Two-sided bounds on the ionization energies of TeO₂

TeO₂ lies in the yz plane, with z pointing from Te along the bisector of its two equal bonds. It has Te–O = 1.83 Å and ∠OTeO = 112°. Ĥ is the Coulomb Hamiltonian of 10 electrons (30 more are frozen) in 9 orbitals: 8a₁² 3b₁² 6b₂² 9a₁² 2a₂² of Hartree–Fock (RHF) in def2-TZVP (whose core potential replaces a further 28 electrons, not counted in the labels), and the span of their 4 most occupied MP2 natural virtuals. Its rounded integrals define a finite-basis problem, not the continuum one. Energies are in eV, with totals counted from E(RHF) = −416.658 Eh. The Fock levels are 8a₁ −15.14, 3b₁ −14.23, 6b₂ −13.00, 9a₁ −12.16, 2a₂ −11.99, 4b₁ 1.87, 7b₂ 9.73, 10a₁ 9.82 and 3a₂ 22.05. Percentages are uncertified weights of vectors in excitations i → a of the RHF determinant (only the largest are listed).

ψ is the lowest of 1368 ¹A₁ states (in C₂v). Bound the vertical ionization energies I₁ ≤ I₂ ≤ …, counted within each symmetry, to ²A₂, ²A₁ and ²B₂ states of TeO₂⁺ in the same orbitals, with trial spaces of up to n + 1 holes and n particles (1h, 2h1p, …) and sharp floors under higher levels. Bounds are rounded outwards. Widths are taken from the printed bounds; other table entries, intermediate steps and diagnostics use unrounded values.

As exceptions, the intervals for I + ε and comparisons between bounds come from the printed numbers. In the tables, the Ritz value θ₁ is an upper bound, and so is rounded up.

A converged Temple bound fixes ψ's energy at −3.8355. Counted from there, Ritz values θ_j are upper bounds on I_j. Let W be the Gram matrix of their residuals, with W₁₁ = σ₁². Let β_m be level m + 1, rounded down after an untimed diagonalization and proved by a Cholesky factorization, so that I_(m+1) ≥ β_m. If θ_m < β_m, the eigenvalues of the m×m matrix θ_j δ_jk − W_jk/√((β_m − θ_j)(β_m − θ_k)) are lower bounds on I₁ to I_m (Lehmann; Temple for m = 1).

²A₂ has 2200 states, beginning with 82% 2a₂ hole, 47% 6b₂ 9a₁ → 4b₁, 71% 6b₂ 9a₁ → 4b₁ and 46% 6b₂ 9a₁ → 4b₁, and β₁ = 16.38, β₂ = 17.60 and β₃ = 18.21. The bare 2a₂ hole has θ = 11.988 + 3.836, and 41% of its variance is from 2h1p terms; its largest part is 14% 3b₁ 2a₂ → 4b₁. At 4h3p, θ₁ = 11.039, θ₂ = 16.550, W₁₁ = 6.264, W₂₂ = 10.11 and |W₁₂| = 0.01822. Temple gives I₁ ≥ 11.039 − 6.264/(16.38 − 11.039) ≈ 9.86. For m = 2 the diagonal is 11.039 − 6.264/6.561 = 10.08 and 16.550 − 10.11/1.050 = 6.92, and the coupling 0.01822/√(6.561×1.050) = 0.00694, so I₁ ≥ 6.91 and I₂ ≥ 10.08.
space | size | ms | θ₁ | σ₁ | I₁ ≥ (m = 1) | I₁ ≥ (m = 2) | I₁ ≥ (m = 3) | I₂ without β₁
1h | 1 | 6 | 15.83 | 12.8 | −279 | – | – | –
2h1p | 26 | 19 | 13.11 | 8.90 | −11.10 | – | – | ≤ 20.48
3h2p | 200 | 14 | 11.37 | 4.93 | 6.52 | −38.53 | – | [7.47, 17.08]
4h3p | 725 | 56 | 11.04 | 2.50 | 9.86 | 6.91 | −4.85 | [10.16, 16.56]
5h4p | 1475 | 390 | 10.96 | 1.05 | 10.75 | 10.78 | 10.80 | [15.78, 16.40]
6h5p | 2000 | 1200 | 10.943 | 0.305 | 10.925 | 10.928 | 10.929 | [16.342, 16.389]
At 5h4p, m = 3 is 1.3 times as tight as Temple. At 4h3p, m = 3 is 13 times looser than Temple.

²A₁ has 2220 states, beginning with 65% 9a₁ hole, 57% 8a₁ hole, 59% 6b₂ 2a₂ → 4b₁ and 43% 6b₂ 2a₂ → 4b₁, and β₁ = 13.43, β₂ = 15.71 and β₃ = 18.41. The bare 9a₁ hole has θ = 12.158 + 3.836, and 16% of its variance is from 2h1p terms; its largest part is 16% 6b₂ 9a₁ 2a₂ → 4b₁ 10a₁. At 4h3p, Temple gives I₁ ≥ 11.809 − 2.627²/(13.43 − 11.809) ≈ 7.55.
space | size | ms | θ₁ | σ₁ | I₁ ≥ (m = 1) | I₁ ≥ (m = 2) | I₁ ≥ (m = 3) | I₂ without β₁
1h | 2 | 8 | 16.00 | 12.0 | – | – | – | ≤ 18.98
2h1p | 27 | 8 | 14.27 | 9.52 | – | – | – | ≤ 16.77
3h2p | 205 | 9 | 12.17 | 5.11 | −8.38 | −0.96 | 3.67 | [7.50, 13.91]
4h3p | 730 | 52 | 11.81 | 2.63 | 7.55 | 8.40 | 10.76 | [11.32, 13.62]
5h4p | 1490 | 360 | 11.72 | 0.996 | 11.13 | 11.46 | 11.56 | [13.18, 13.46]
6h5p | 2015 | 990 | 11.705 | 0.303 | 11.651 | 11.681 | 11.691 | [13.395, 13.441]
At 4h3p, m = 3 is 4.1 times as tight as Temple.

²B₂ has 2200 states, beginning with 82% 6b₂ hole, 46% 3b₁ 6b₂ → 4b₁, 72% 9a₁ 2a₂ → 4b₁ and 29% 9a₁ 2a₂ → 4b₁, and β₁ = 15.85, β₂ = 17.41 and β₃ = 18.49. The bare 6b₂ hole has θ = 13.002 + 3.836, and 46% of its variance is from 2h1p terms; its largest part is 12% 8a₁ 2a₂ → 4b₁. At 3h2p, Temple gives I₁ ≥ 11.528 − 5.466²/(15.85 − 11.528) ≈ 4.61.
space | size | ms | θ₁ | σ₁ | I₁ ≥ (m = 1) | I₁ ≥ (m = 2) | I₁ ≥ (m = 3)
1h | 1 | 5 | 16.84 | 14.4 | – | – | –
2h1p | 26 | 11 | 13.38 | 9.38 | −22.11 | – | –
3h2p | 200 | 11 | 11.53 | 5.47 | 4.61 | −13.30 | –
4h3p | 725 | 62 | 11.13 | 2.77 | 9.49 | 9.67 | 10.08
5h4p | 1475 | 380 | 11.03 | 1.21 | 10.72 | 10.79 | 10.82
6h5p | 2000 | 1700 | 11.011 | 0.382 | 10.980 | 10.987 | 10.990
At 4h3p, m = 3 is 1.6 times as tight as Temple. At 3h2p, m = 2 is 3.6 times looser than Temple.

The best bounds, including those from β, compare with Koopmans' theorem (ε is the Fock level, as rounded) as follows, for the distinct tabulated levels enclosed to within 2 eV:
state | largest part | I | width/I | Koopmans' −ε | I + ε
1 ²A₂ | 82% 2a₂ hole | [10.929, 10.943] | 0.13% | 11.99 | [−1.061, −1.047]
1 ²B₂ | 82% 6b₂ hole | [10.990, 11.011] | 0.19% | 13.00 | [−2.010, −1.989]
1 ²A₁ | 65% 9a₁ hole | [11.691, 11.705] | 0.12% | 12.16 | [−0.469, −0.455]
2 ²A₁ | 57% 8a₁ hole | [13.43, 13.441] | 0.082% | 15.14 | [−1.710, −1.699]
2 ²A₂ | 47% 6b₂ 9a₁ → 4b₁ | [16.38, 16.389] | 0.055% | – | –

So 1 ²B₂ lies at least 0.680 eV below 1 ²A₁, against Koopmans' order.